Counting pairs by their shells: a lower bound on the ground-state energy of Au⁵³⁺

In Au⁵³⁺, 26 electrons move around a fixed nucleus of charge Z = 79. In atomic units their nonrelativistic Hamiltonian is H = Σ h_i + Σ 1/r_ij, with h = −½∇² − Z/r and the second sum over the 325 pairs. We bound the ground-state energy E in the continuum, by reducing H to a function of how many electrons are in each hydrogenic shell. Working is shown rounded, but the final bounds have been verified in exact and interval arithmetic. Bounds on E are rounded outwards, and the windows between them come from the printed numbers. Some other working uses unrounded values, so its last digits may not match, and a number printed as zero may only be small.

The shells K, L, M, N, O, … of h have n = 1, 2, 3, 4, 5, …, levels −3120.5/n², and room for 2n² electrons. An electron in the continuum has h ≥ 0, so it does no better than one in a high shell. Without any repulsion the lowest occupation is K²L⁸M¹⁶, with the energy −3120.5(2 + 8/4 + 16/9) = −18030. From above, the hydrogenic state 1s² 2s² 2p⁶ 3s² 3p⁶ 3d⁸ ³F adds a repulsion of 2630. Its orbitals do better with the separate charges 78.6 for 1s, 76.7 for 2s, 75 for 2p, 72.4 for 3s, 69.7 for 3p and 65.6 for 3d, made orthogonal in order of n, and give E ≤ −15553.

A constant repulsion for each type of pair
Name a pair's type A by its two shells, and let Π_A project on the antisymmetric pair states of that type. Let r_A be the largest eigenvalue of r₁₂ within A, and c_AB the norm of its block between A and B. If a state has parts a and b of those types, then with any positive weights y, 2|a||b| ≤ (y_B/y_A)|a|² + (y_A/y_B)|b|². So on any chosen set of types, the matrix of r₁₂ is at most Σ d_A Π_A, with d_A = r_A + Σ c_AB y_B/y_A summed over the other chosen types. Bazley's inequality says that 1/r₁₂ is at least the inverse of that matrix. So 1/r₁₂ ≥ Σ Π_A/d_A, and pairs of the other types keep no repulsion. Then E is at least the lowest energy of any occupation of the shells. Electrons beyond the shells of those types do best to fill the next shells in order, so we consider only occupations in which they do. Each type that we add raises the d of the others.

We quote r and c for Z = 1, rounded up, so that a pair's repulsion is Z/d. Roughly, r² is the sum of the two shells' mean square radii, and the root mean square radius of an s orbital is n√((5n² + 1)/2), or 1.73 for K, 6.48 for L, 14.4 for M and 25.5 for N. If only one occupation mattered, with p_A pairs of type A, the best y_A would be proportional to √p_A/d_A. For each try we optimize the weights against all occupations, to two digits and between 0.000001 and 1.

To choose which types to try at each step, we take the four lowest occupations, less any that lie above the lowest by more than 3% of the window between our two bounds. We rank the types that keep no repulsion in them by their total number of pairs divided by √(n⁴ + n′⁴), a rough measure of r for the shells n and n′. We try adding each of the top three, and the top two together, as far as there are that many. We stop when nothing is left to try, or when every try gains under 0.6% of the window (1.2% if it adds two types).

Start
Take the types within the shells up to L.
type | r | c to the types above | y
KK | 2.19 | – | 0.44
KL | 6.27 | 0.64 | 1
LL | 9.71 | 0.25, 0.88 | 0.9
The lowest occupation is K²L⁸M¹⁶, at −18030 + 79(1/4.16 + 16/7.34 + 28/10.81) = −17634. Next come K²L⁷M¹⁷ at −17273 and K²L⁶M¹⁸ at −16905. In K²L⁸M¹⁶ the couplings cost most for KL, whose d is 6.27 + (0.64·0.44 + 0.88·0.9)/1 = 7.34.

Step 1
In K²L⁸M¹⁶, the pairs that keep no repulsion are 32 KM, 128 LM and 120 MM.

When both of a type's shells are full, each of its pair states is occupied exactly once, so the mean eigenvalue of r₁₂ can replace the largest. That follows from keeping the block of r₁₂ as a matrix and using the convexity of 1/x. The means are 5.55 for KL and 7.72 for LL.

Some couplings are forbidden by the Pauli principle. In K²L⁸M¹⁶, a pair of type KL can't become LL. A pair's set of types may depend on the other electrons' shells, since those commute with everything that acts on the pair. So we can leave out any type for which they leave no room, and its coupling with it. An outer type then pays nothing for its coupling to a full inner shell, so the weights should fall steeply outwards, until an occupation with an inner hole comes down level with the lowest.
try | r | lowest occupations, within 3 | gain
add KM | 13.62 | K²L⁸M¹⁶ | 117
add LM | 16.81 | K²L⁸M¹⁶ | 472
add MM | 23.32 | K²L⁸M¹⁶ | 358
add LM and MM | 16.81 and 23.32 | K²L⁸M¹⁶ | 738
use the means | – | K²L⁸M¹⁶ | 66
drop the forbidden couplings | – | K²L⁸M¹⁶ | 70
Going by the gain for each type added, we add LM. Of the chosen types, it couples most to LL (c = 2.49) and KL (c = 0.42). The weights become 0.36 for KK, 0.87 for KL, 0.55 for LL and 1 for LM. The lowest occupation is K²L⁸M¹⁶, at −18030 + 79(1/4.56 + 16/7.57 + 28/15.79 + 128/18.60) = −17162. Next come K²L⁸M¹⁵N at −17044 and K²L⁸M¹⁴N² at −16926.

Step 2
In K²L⁸M¹⁶, the pairs that keep no repulsion are 32 KM and 120 MM.
try | r | lowest occupations, within 3 | gain
add KM | 13.62 | K²L⁸M¹⁶ | 100
add MM | 23.32 | K²L⁸M¹⁶ | 266
add KM and MM | 13.62 and 23.32 | K²L⁸M¹⁶ | 361
use the means | – | K²L⁸M¹⁶ | 40
drop the forbidden couplings | – | K²L⁸M¹⁶ and K²L⁷M¹⁷ | 192
Going by the gain for each type added, we add MM. Of the chosen types, it couples most to LM (c = 2.76) and LL (c = 1.26). The weights become 0.4 for KK, 0.96 for KL, 0.55 for LL, 1 for LM and 0.7 for MM. The lowest occupation is K²L⁸M¹⁶, at −18030 + 79(1/4.56 + 16/7.59 + 28/17.56 + 128/20.58 + 120/28.50) = −16896. Next come K²L⁸M¹⁵N at −16816 and K²L⁸M¹⁴N² at −16734.

Step 3
In K²L⁸M¹⁶, the pairs that keep no repulsion are 32 KM.
try | r | lowest occupations, within 3 | gain
add KM | 13.62 | K²L⁸M¹⁶ | 95
use the means | – | K²L⁸M¹⁶ | 35
drop the forbidden couplings | – | K²L⁸M¹⁶ and K²L⁷M¹⁷ | 306
So we drop the forbidden couplings. The weights become 1 for KK, 0.16 for KL, 0.00002 for LL, 0.0000061 for LM and 0.000001 for MM. The lowest occupation is K²L⁸M¹⁶, at −18030 + 79(1/2.19 + 16/6.27 + 28/10.53 + 128/17.26 + 120/23.32) = −16590. Next come K²L⁷M¹⁷ at −16590 and K²L⁸M¹⁵N at −16525. In K²L⁸M¹⁶ the couplings cost most for LL, whose d is 9.71 + (2.49·0.0000061 + 1.26·0.000001)/0.00002 = 10.53.

Step 4
In K²L⁸M¹⁶, the pairs that keep no repulsion are 32 KM.
try | r | lowest occupations, within 3 | gain
add KM | 13.62 | K²L⁸M¹⁶ and K²L⁷M¹⁷ | 164
use the means | – | K²L⁷M¹⁷ and K²L⁸M¹⁶ | 61
So we add KM. Of the chosen types, it couples most to KL (c = 1.82) and LM (c = 0.71). The weights become 1 for KK, 0.0074 for KL, 0.000011 for LL, 0.0013 for KM, 0.0000044 for LM and 0.000001 for MM. The lowest occupation is K²L⁸M¹⁶, at −18030 + 79(1/2.19 + 16/6.59 + 28/10.82 + 32/13.62 + 128/17.44 + 120/23.32) = −16425. Next come K²L⁷M¹⁷ at −16425 and K²L⁸M¹⁵N at −16372.

Step 5
try | r | lowest occupations, within 3 | gain
use the means | – | K²L⁸M¹⁶ and K²L⁷M¹⁷ | 51
So we use the means. The weights become 1 for KK, 0.0054 for KL, 0.0000069 for LL, 0.0013 for KM, 0.0000031 for LM and 0.000001 for MM. The lowest occupation is K²L⁸M¹⁶, at −18030 + 79(1/2.19 + 16/5.99 + 28/9.02 + 32/13.62 + 128/17.70 + 120/23.32) = −16374. Next come K²L⁷M¹⁷ at −16374 and K²L⁸M¹⁵N at −16320. In K²L⁸M¹⁶ the couplings cost most for LL, whose d is 7.72 + (2.49·0.0000031 + 1.26·0.000001)/0.0000069 = 9.02.

The proof
These are the types that we have chosen.
type | r | c to the types above | y
KK | 2.19 | – | 1
KL | 6.27 | 0.64 | 0.0054
LL | 9.71 | 0.25, 0.88 | 0.0000069
KM | 13.62 | 0.27, 1.82, 0.41 | 0.0013
LM | 16.81 | 0.16, 0.42, 2.49, 0.71 | 0.0000031
MM | 23.32 | 0.05, 0.16, 1.26, 0.40, 2.76 | 0.000001
There are finitely many occupations to compare, and K²L⁸M¹⁶ is the lowest of them all. So −16374 ≤ E ≤ −15553, a window of 821.

Where the repulsion went
The hydrogenic state's repulsion is 2630. Replacing ⟨1/r₁₂⟩ by 1/⟨r₁₂⟩ in each of its pair states leaves 2141. Using one distance for each type leaves 1744. Paying for the couplings leaves 1656.

A second case, with the same method and notation
In Tl⁴⁹⁺, 32 electrons move around a fixed nucleus of charge Z = 81. In atomic units their nonrelativistic Hamiltonian is H = Σ h_i + Σ 1/r_ij, with h = −½∇² − Z/r and the second sum over the 496 pairs. We bound the ground-state energy E in the continuum, by reducing H to a function of how many electrons are in each hydrogenic shell.

The shells K, L, M, N, O, … of h have n = 1, 2, 3, 4, 5, …, levels −3280.5/n², and room for 2n² electrons. Without any repulsion the lowest occupation is K²L⁸M¹⁸N⁴, with the energy −3280.5(2 + 8/4 + 18/9 + 4/16) = −20503. From above, the hydrogenic state 1s² 2s² 2p⁶ 3s² 3p⁶ 3d¹⁰ 4s² 4p² ³P adds a repulsion of 3540. Its orbitals do better with the separate charges 80.6 for 1s, 78.7 for 2s, 76.9 for 2p, 75.2 for 3s, 71.5 for 3p, 66.5 for 3d, 69.5 for 4s and 66.2 for 4p, made orthogonal in order of n, and give E ≤ −17205.

We quote r and c for Z = 1, rounded up, so that a pair's repulsion is Z/d. Roughly, r² is the sum of the two shells' mean square radii, and the root mean square radius of an s orbital is n√((5n² + 1)/2), or 1.73 for K, 6.48 for L, 14.4 for M, 25.5 for N and 39.7 for O.

Start
Take the types within the shells up to M.
type | r | c to the types above | y
KK | 2.19 | – | 0.36
KL | 6.27 | 0.64 | 0.75
LL | 9.71 | 0.25, 0.88 | 0.49
KM | 13.62 | 0.27, 1.82, 0.41 | 0.57
LM | 16.81 | 0.16, 0.42, 2.49, 0.71 | 0.99
MM | 23.32 | 0.05, 0.16, 1.26, 0.40, 2.76 | 0.76
The lowest occupation is K²L⁸M¹⁸N⁴, at −20503 + 81(1/4.84 + 16/9.25 + 28/18.70 + 36/18.30 + 144/20.95 + 153/28.21) = −19070. Next come K²L⁸M¹⁷N⁵ at −18999 and K²L⁸M¹⁶N⁶ at −18925. In K²L⁸M¹⁸N⁴ the couplings cost most for LM, whose d is 16.81 + (0.16·0.36 + 0.42·0.75 + 2.49·0.49 + 0.71·0.57 + 2.76·0.76)/0.99 = 20.95.

Step 1
In K²L⁸M¹⁸N⁴, the pairs that keep no repulsion are 8 KN, 32 LN, 72 MN and 6 NN.

When both of a type's shells are full, each of its pair states is occupied exactly once, so the mean eigenvalue of r₁₂ can replace the largest. The means are 5.55 for KL, 7.72 for LL, 11.62 for KM, 12.74 for LM and 16.51 for MM.

Some couplings are forbidden by the Pauli principle. In K²L⁸M¹⁸N⁴, a pair of type LM can't become MM.
try | r | lowest occupations, within 4 | gain
add KN | 24.07 | K²L⁸M¹⁸N⁴ | 3
add LN | 26.99 | K²L⁸M¹⁸N⁴ | 14
add MN | 33.43 | K²L⁸M¹⁸N⁴ | 59
add LN and MN | 26.99 and 33.43 | K²L⁸M¹⁸N⁴ | 70
use the means | – | K²L⁸M¹⁷N⁵ | 101
drop the forbidden couplings | – | K²L⁸M¹⁷N⁵, K²L⁷M¹⁸N⁵ and K²L⁸M¹⁸N⁴ | 479
So we drop the forbidden couplings. The weights become 1 for KK, 0.008 for KL, 0.000011 for LL, 0.0012 for KM, 0.0000048 for LM and 0.000001 for MM. The lowest occupation is K²L⁸M¹⁷N⁵, at −20344 + 81(1/2.19 + 16/6.54 + 28/10.80 + 34/13.62 + 136/17.39 + 136/23.32) = −18590. Next come K²L⁷M¹⁸N⁵ at −18590 and K²L⁸M¹⁸N⁴ at −18586. In K²L⁸M¹⁷N⁵ the couplings cost most for LL, whose d is 9.71 + (2.49·0.0000048)/0.000011 = 10.80.

Step 2
In K²L⁸M¹⁷N⁵, the pairs that keep no repulsion are 10 KN, 40 LN, 85 MN and 10 NN.
try | r | lowest occupations, within 4 | gain
add KN | 24.07 | K²L⁸M¹⁷N⁵ and K²L⁷M¹⁸N⁵ | 9
add LN | 26.99 | K²L⁸M¹⁷N⁵ and K²L⁷M¹⁸N⁵ | 42
add MN | 33.43 | K²L⁷M¹⁸N⁵ and K²L⁸M¹⁷N⁵ | 104
add LN and MN | 26.99 and 33.43 | K²L⁸M¹⁷N⁵ and K²L⁷M¹⁸N⁵ | 143
use the means | – | K²L⁷M¹⁷N⁶ and K²L⁸M¹⁷N⁵ | 69
Going by the gain for each type added, we add MN. Of the chosen types, it couples most to MM (c = 5.37) and LM (c = 1.65). The weights become 1 for KK, 0.013 for KL, 0.000029 for LL, 0.002 for KM, 0.000011 for LM, 0.0000023 for MM and 0.000001 for MN. The lowest occupation is K²L⁷M¹⁸N⁵, at −19888 + 81(1/2.20 + 14/6.27 + 21/9.71 + 36/25.45 + 126/23.52 + 153/38.85 + 90/51.58) = −18487. Next come K²L⁸M¹⁷N⁵ at −18486 and K²L⁸M¹⁸N⁴ at −18467.

Step 3
In K²L⁷M¹⁸N⁵, the pairs that keep no repulsion are 10 KN, 35 LN and 10 NN.
try | r | lowest occupations, within 4 | gain
add KN | 24.07 | K²L⁸M¹⁷N⁵ and K²L⁷M¹⁸N⁵ | 8
add LN | 26.99 | K²L⁸M¹⁷N⁵ and K²L⁷M¹⁸N⁵ | 40
add NN | 42.95 | K²L⁸M¹⁷N⁵ and K²L⁷M¹⁸N⁵ | 6
add KN and LN | 24.07 and 26.99 | K²L⁸M¹⁷N⁵ and K²L⁷M¹⁸N⁵ | 48
use the means | – | K²L⁸M¹⁷N⁵ and K²L⁷M¹⁷N⁶ | 68
So we use the means. The weights become 1 for KK, 0.011 for KL, 0.000024 for LL, 0.0019 for KM, 0.0000089 for LM, 0.0000021 for MM and 0.000001 for MN. The lowest occupation is K²L⁸M¹⁷N⁵, at −20344 + 81(1/2.19 + 16/5.86 + 28/8.68 + 34/13.62 + 136/17.65 + 136/25.88 + 85/44.71) = −18418. Next come K²L⁷M¹⁷N⁶ at −18418 and K²L⁷M¹⁸N⁵ at −18379. In K²L⁸M¹⁷N⁵ the couplings cost most for MN, whose d is 33.43 + (5.37·0.0000021)/0.000001 = 44.71.

Step 4
In K²L⁸M¹⁷N⁵, the pairs that keep no repulsion are 10 KN, 40 LN and 10 NN.
try | r | lowest occupations, within 4 | gain
add KN | 24.07 | K²L⁸M¹⁷N⁵ and K²L⁷M¹⁷N⁶ | 8
add LN | 26.99 | K²L⁸M¹⁷N⁵ and K²L⁷M¹⁷N⁶ | 36
add NN | 42.95 | K²L⁸M¹⁷N⁵ and K²L⁷M¹⁷N⁶ | 4
add KN and LN | 24.07 and 26.99 | K²L⁸M¹⁷N⁵ and K²L⁷M¹⁷N⁶ | 45
Going by the gain for each type added, we add LN. Of the chosen types, it couples most to LM (c = 3.80) and MN (c = 2.25). The weights become 1 for KK, 0.011 for KL, 0.000022 for LL, 0.002 for KM, 0.0000085 for LM, 0.0000022 for MM, 0.0000018 for LN and 0.000001 for MN. The lowest occupation is K²L⁸M¹⁷N⁵, at −20344 + 81(1/2.19 + 16/5.88 + 28/8.80 + 34/13.62 + 136/18.52 + 136/25.76 + 40/46.18 + 85/45.24) = −18382. Next come K²L⁷M¹⁷N⁶ at −18381 and K²L⁸M¹⁷N⁴O at −18352.

Step 5
In K²L⁸M¹⁷N⁵, the pairs that keep no repulsion are 10 KN and 10 NN.
try | r | lowest occupations, within 4 | gain
add KN | 24.07 | K²L⁸M¹⁷N⁵ and K²L⁷M¹⁷N⁶ | 8
add NN | 42.95 | K²L⁸M¹⁷N⁵ and K²L⁷M¹⁷N⁶ | 4
add MO | 46.49 | K²L⁸M¹⁷N⁵ and K²L⁷M¹⁷N⁶ | −1
add KN and NN | 24.07 and 42.95 | K²L⁸M¹⁷N⁵ and K²L⁷M¹⁷N⁶ | 12
A negative gain comes only from our limits on the weights, since a new type with y → 0 would cost nothing. Going by the gain for each type added, we add KN. Of the chosen types, it couples most to KM (c = 3.78) and KL (c = 0.77). The weights become 1 for KK, 0.01 for KL, 0.000022 for LL, 0.0017 for KM, 0.000008 for LM, 0.0000022 for MM, 0.00028 for KN, 0.0000017 for LN and 0.000001 for MN. The lowest occupation is K²L⁸M¹⁷N⁵, at −20344 + 81(1/2.19 + 16/5.88 + 28/8.74 + 34/14.24 + 136/18.58 + 136/25.76 + 10/47.02 + 40/46.20 + 85/45.24) = −18374. Next come K²L⁷M¹⁷N⁶ at −18373 and K²L⁸M¹⁷N⁴O at −18348.

Step 6
In K²L⁸M¹⁷N⁵, the pairs that keep no repulsion are 10 NN.
try | r | lowest occupations, within 4 | gain
add NN | 42.95 | K²L⁸M¹⁷N⁵ and K²L⁷M¹⁷N⁶ | 4
add LO | 40.34 | K²L⁸M¹⁷N⁵ and K²L⁷M¹⁷N⁶ | −1
add MO | 46.49 | K²L⁸M¹⁷N⁵ and K²L⁷M¹⁷N⁶ | −1
add NN and MO | 42.95 and 46.49 | K²L⁸M¹⁷N⁵ and K²L⁷M¹⁷N⁶ | 3
The gain is small, so we stop.

The proof
These are the types that we have chosen.
type | r | c to the types above | y
KK | 2.19 | – | 1
KL | 6.27 | 0.64 | 0.01
LL | 9.71 | 0.25, 0.88 | 0.000022
KM | 13.62 | 0.27, 1.82, 0.41 | 0.0017
LM | 16.81 | 0.16, 0.42, 2.49, 0.71 | 0.000008
MM | 23.32 | 0.05, 0.16, 1.26, 0.40, 2.76 | 0.0000022
KN | 24.07 | 0.17, 0.77, 0.20, 3.78, 0.36, 0.16 | 0.00028
LN | 26.99 | 0.10, 0.24, 1.05, 0.44, 3.80, 1.84, 0.73 | 0.0000017
MN | 33.43 | 0.05, 0.12, 0.78, 0.21, 1.65, 5.37, 0.30, 2.25 | 0.000001
There are finitely many occupations to compare, and K²L⁸M¹⁷N⁵ is the lowest of them all. So −18374 ≤ E ≤ −17205, a window of 1169.

Where the repulsion went
The hydrogenic state's repulsion is 3540. Replacing ⟨1/r₁₂⟩ by 1/⟨r₁₂⟩ in each of its pair states leaves 2879. Using one distance for each type leaves 2790. Paying for the couplings, and leaving types out, leaves 2598. The occupation K²L⁸M¹⁷N⁵ then lies another 468 below K²L⁸M¹⁸N⁴.

A third case, with the same method and notation
In Hg⁴⁷⁺, 33 electrons move around a fixed nucleus of charge Z = 80. In atomic units their nonrelativistic Hamiltonian is H = Σ h_i + Σ 1/r_ij, with h = −½∇² − Z/r and the second sum over the 528 pairs. We bound the ground-state energy E in the continuum, by reducing H to a function of how many electrons are in each hydrogenic shell.

The shells K, L, M, N, O, … of h have n = 1, 2, 3, 4, 5, …, levels −3200/n², and room for 2n² electrons. Without any repulsion the lowest occupation is K²L⁸M¹⁸N⁵, with the energy −3200(2 + 8/4 + 18/9 + 5/16) = −20200. From above, the hydrogenic state 1s² 2s² 2p⁶ 3s² 3p⁶ 3d¹⁰ 4s² 4p³ ⁴S° adds a repulsion of 3620. Its orbitals do better with the separate charges 79.6 for 1s, 77.7 for 2s, 75.9 for 2p, 74.1 for 3s, 70.6 for 3p, 65.5 for 3d, 68.4 for 4s and 65 for 4p, made orthogonal in order of n, and give E ≤ −16836.

Start
Take the types within the shells up to M.
type | r | c to the types above | y
KK | 2.19 | – | 0.36
KL | 6.27 | 0.64 | 0.75
LL | 9.71 | 0.25, 0.88 | 0.49
KM | 13.62 | 0.27, 1.82, 0.41 | 0.57
LM | 16.81 | 0.16, 0.42, 2.49, 0.71 | 0.99
MM | 23.32 | 0.05, 0.16, 1.26, 0.40, 2.76 | 0.76
The lowest occupation is K²L⁸M¹⁸N⁵, at −20200 + 80(1/4.84 + 16/9.25 + 28/18.70 + 36/18.30 + 144/20.95 + 153/28.21) = −18784. Next come K²L⁸M¹⁷N⁶ at −18716 and K²L⁸M¹⁶N⁷ at −18645. In K²L⁸M¹⁸N⁵ the couplings cost most for LM, whose d is 16.81 + (0.16·0.36 + 0.42·0.75 + 2.49·0.49 + 0.71·0.57 + 2.76·0.76)/0.99 = 20.95.

Step 1
In K²L⁸M¹⁸N⁵, the pairs that keep no repulsion are 10 KN, 40 LN, 90 MN and 10 NN.

When both of a type's shells are full, each of its pair states is occupied exactly once, so the mean eigenvalue of r₁₂ can replace the largest. The means are 5.55 for KL, 7.72 for LL, 11.62 for KM, 12.74 for LM and 16.51 for MM.

Some couplings are forbidden by the Pauli principle. In K²L⁸M¹⁸N⁵, a pair of type LM can't become MM.
try | r | lowest occupations, within 4 | gain
add KN | 24.07 | K²L⁸M¹⁸N⁵ | 5
add LN | 26.99 | K²L⁸M¹⁸N⁵ | 24
add MN | 33.43 | K²L⁸M¹⁸N⁵ | 85
add LN and MN | 26.99 and 33.43 | K²L⁸M¹⁸N⁵ | 104
use the means | – | K²L⁸M¹⁷N⁶ | 97
drop the forbidden couplings | – | K²L⁸M¹⁷N⁶ and K²L⁷M¹⁸N⁶ | 471
So we drop the forbidden couplings. The weights become 1 for KK, 0.008 for KL, 0.000011 for LL, 0.0013 for KM, 0.0000047 for LM and 0.000001 for MM. The lowest occupation is K²L⁸M¹⁷N⁶, at −20044 + 80(1/2.19 + 16/6.57 + 28/10.77 + 34/13.62 + 136/17.40 + 136/23.32) = −18313. Next come K²L⁷M¹⁸N⁶ at −18313 and K²L⁸M¹⁸N⁵ at −18307. In K²L⁸M¹⁷N⁶ the couplings cost most for LL, whose d is 9.71 + (2.49·0.0000047)/0.000011 = 10.77.

Step 2
In K²L⁸M¹⁷N⁶, the pairs that keep no repulsion are 12 KN, 48 LN, 102 MN and 15 NN.
try | r | lowest occupations, within 4 | gain
add KN | 24.07 | K²L⁸M¹⁷N⁶ and K²L⁷M¹⁸N⁶ | 12
add LN | 26.99 | K²L⁸M¹⁷N⁶ and K²L⁷M¹⁸N⁶ | 56
add MN | 33.43 | K²L⁸M¹⁷N⁶ and K²L⁷M¹⁸N⁶ | 133
add LN and MN | 26.99 and 33.43 | K²L⁸M¹⁷N⁶ and K²L⁷M¹⁸N⁶ | 185
use the means | – | K²L⁸M¹⁷N⁶ and K²L⁷M¹⁷N⁷ | 68
Going by the gain for each type added, we add MN. Of the chosen types, it couples most to MM (c = 5.37) and LM (c = 1.65). The weights become 1 for KK, 0.012 for KL, 0.000025 for LL, 0.0019 for KM, 0.0000096 for LM, 0.000002 for MM and 0.000001 for MN. The lowest occupation is K²L⁸M¹⁷N⁶, at −20044 + 80(1/2.19 + 16/6.56 + 28/10.70 + 34/13.62 + 136/17.56 + 136/26.00 + 102/44.17) = −18181. Next come K²L⁷M¹⁸N⁶ at −18181 and K²L⁸M¹⁸N⁵ at −18153.

Step 3
In K²L⁸M¹⁷N⁶, the pairs that keep no repulsion are 12 KN, 48 LN and 15 NN.
try | r | lowest occupations, within 4 | gain
add KN | 24.07 | K²L⁸M¹⁷N⁶ and K²L⁷M¹⁸N⁶ | 12
add LN | 26.99 | K²L⁸M¹⁷N⁶ and K²L⁷M¹⁸N⁶ | 53
add NN | 42.95 | K²L⁷M¹⁸N⁶ and K²L⁸M¹⁷N⁶ | 10
add KN and LN | 24.07 and 26.99 | K²L⁸M¹⁷N⁶ and K²L⁷M¹⁸N⁶ | 64
use the means | – | K²L⁸M¹⁷N⁶ and K²L⁷M¹⁷N⁷ | 66
So we use the means. The weights become 1 for KK, 0.0099 for KL, 0.00002 for LL, 0.0018 for KM, 0.0000073 for LM, 0.0000018 for MM and 0.000001 for MN. The lowest occupation is K²L⁸M¹⁷N⁶, at −20044 + 80(1/2.19 + 16/5.88 + 28/8.67 + 34/13.62 + 136/17.72 + 136/26.30 + 102/43.10) = −18115. Next come K²L⁷M¹⁷N⁷ at −18115 and K²L⁸M¹⁷N⁵O at −18075. In K²L⁸M¹⁷N⁶ the couplings cost most for MN, whose d is 33.43 + (5.37·0.0000018)/0.000001 = 43.10.

Step 4
In K²L⁸M¹⁷N⁶, the pairs that keep no repulsion are 12 KN, 48 LN and 15 NN.
try | r | lowest occupations, within 4 | gain
add KN | 24.07 | K²L⁸M¹⁷N⁶ and K²L⁷M¹⁷N⁷ | 11
add LN | 26.99 | K²L⁸M¹⁷N⁶ and K²L⁷M¹⁷N⁷ | 49
add NN | 42.95 | K²L⁷M¹⁷N⁷ and K²L⁸M¹⁷N⁶ | 8
add KN and LN | 24.07 and 26.99 | K²L⁸M¹⁷N⁶ and K²L⁷M¹⁷N⁷ | 60
Going by the gain for each type added, we add LN. Of the chosen types, it couples most to LM (c = 3.80) and MN (c = 2.25). The weights become 1 for KK, 0.0097 for KL, 0.000018 for LL, 0.0019 for KM, 0.0000066 for LM, 0.0000019 for MM, 0.0000017 for LN and 0.000001 for MN. The lowest occupation is K²L⁸M¹⁷N⁶, at −20044 + 80(1/2.19 + 16/5.91 + 28/8.78 + 34/13.62 + 136/18.83 + 136/26.15 + 48/43.07 + 102/43.63) = −18066. Next come K²L⁷M¹⁷N⁷ at −18066 and K²L⁸M¹⁷N⁵O at −18040.

Step 5
In K²L⁸M¹⁷N⁶, the pairs that keep no repulsion are 12 KN and 15 NN.
try | r | lowest occupations, within 4 | gain
add KN | 24.07 | K²L⁸M¹⁷N⁶ and K²L⁷M¹⁷N⁷ | 11
add NN | 42.95 | K²L⁸M¹⁷N⁶ and K²L⁷M¹⁷N⁷ | 7
add MO | 46.49 | K²L⁸M¹⁷N⁶ and K²L⁷M¹⁷N⁷ | −1
add KN and NN | 24.07 and 42.95 | K²L⁷M¹⁷N⁷ and K²L⁸M¹⁷N⁶ | 19
A negative gain comes only from our limits on the weights, since a new type with y → 0 would cost nothing. Going by the gain for each type added, we add KN. Of the chosen types, it couples most to KM (c = 3.78) and KL (c = 0.77). The weights become 1 for KK, 0.0096 for KL, 0.000018 for LL, 0.0018 for KM, 0.0000067 for LM, 0.0000019 for MM, 0.00036 for KN, 0.0000017 for LN and 0.000001 for MN. The lowest occupation is K²L⁸M¹⁷N⁶, at −20044 + 80(1/2.19 + 16/5.92 + 28/8.79 + 34/14.38 + 136/18.80 + 136/26.15 + 12/42.97 + 48/43.29 + 102/43.63) = −18055. Next come K²L⁷M¹⁷N⁷ at −18055 and K²L⁸M¹⁷N⁵O at −18033.

Step 6
In K²L⁸M¹⁷N⁶, the pairs that keep no repulsion are 15 NN.
try | r | lowest occupations, within 4 | gain
add NN | 42.95 | K²L⁷M¹⁷N⁷ and K²L⁸M¹⁷N⁶ | 7
add LO | 40.34 | K²L⁸M¹⁷N⁶ and K²L⁷M¹⁷N⁷ | −1
add MO | 46.49 | K²L⁸M¹⁷N⁶ and K²L⁷M¹⁷N⁷ | −1
add NN and MO | 42.95 and 46.49 | K²L⁸M¹⁷N⁶ and K²L⁷M¹⁷N⁷ | 6
The gain is small, so we stop.

The proof
These are the types that we have chosen.
type | r | c to the types above | y
KK | 2.19 | – | 1
KL | 6.27 | 0.64 | 0.0096
LL | 9.71 | 0.25, 0.88 | 0.000018
KM | 13.62 | 0.27, 1.82, 0.41 | 0.0018
LM | 16.81 | 0.16, 0.42, 2.49, 0.71 | 0.0000067
MM | 23.32 | 0.05, 0.16, 1.26, 0.40, 2.76 | 0.0000019
KN | 24.07 | 0.17, 0.77, 0.20, 3.78, 0.36, 0.16 | 0.00036
LN | 26.99 | 0.10, 0.24, 1.05, 0.44, 3.80, 1.84, 0.73 | 0.0000017
MN | 33.43 | 0.05, 0.12, 0.78, 0.21, 1.65, 5.37, 0.30, 2.25 | 0.000001
There are finitely many occupations to compare, and K²L⁸M¹⁷N⁶ is the lowest of them all. So −18055 ≤ E ≤ −16836, a window of 1219.

Where the repulsion went
The hydrogenic state's repulsion is 3620. Replacing ⟨1/r₁₂⟩ by 1/⟨r₁₂⟩ in each of its pair states leaves 2943. Using one distance for each type leaves 2837. Paying for the couplings, and leaving types out, leaves 2611. The occupation K²L⁸M¹⁷N⁶ then lies another 466 below K²L⁸M¹⁸N⁵.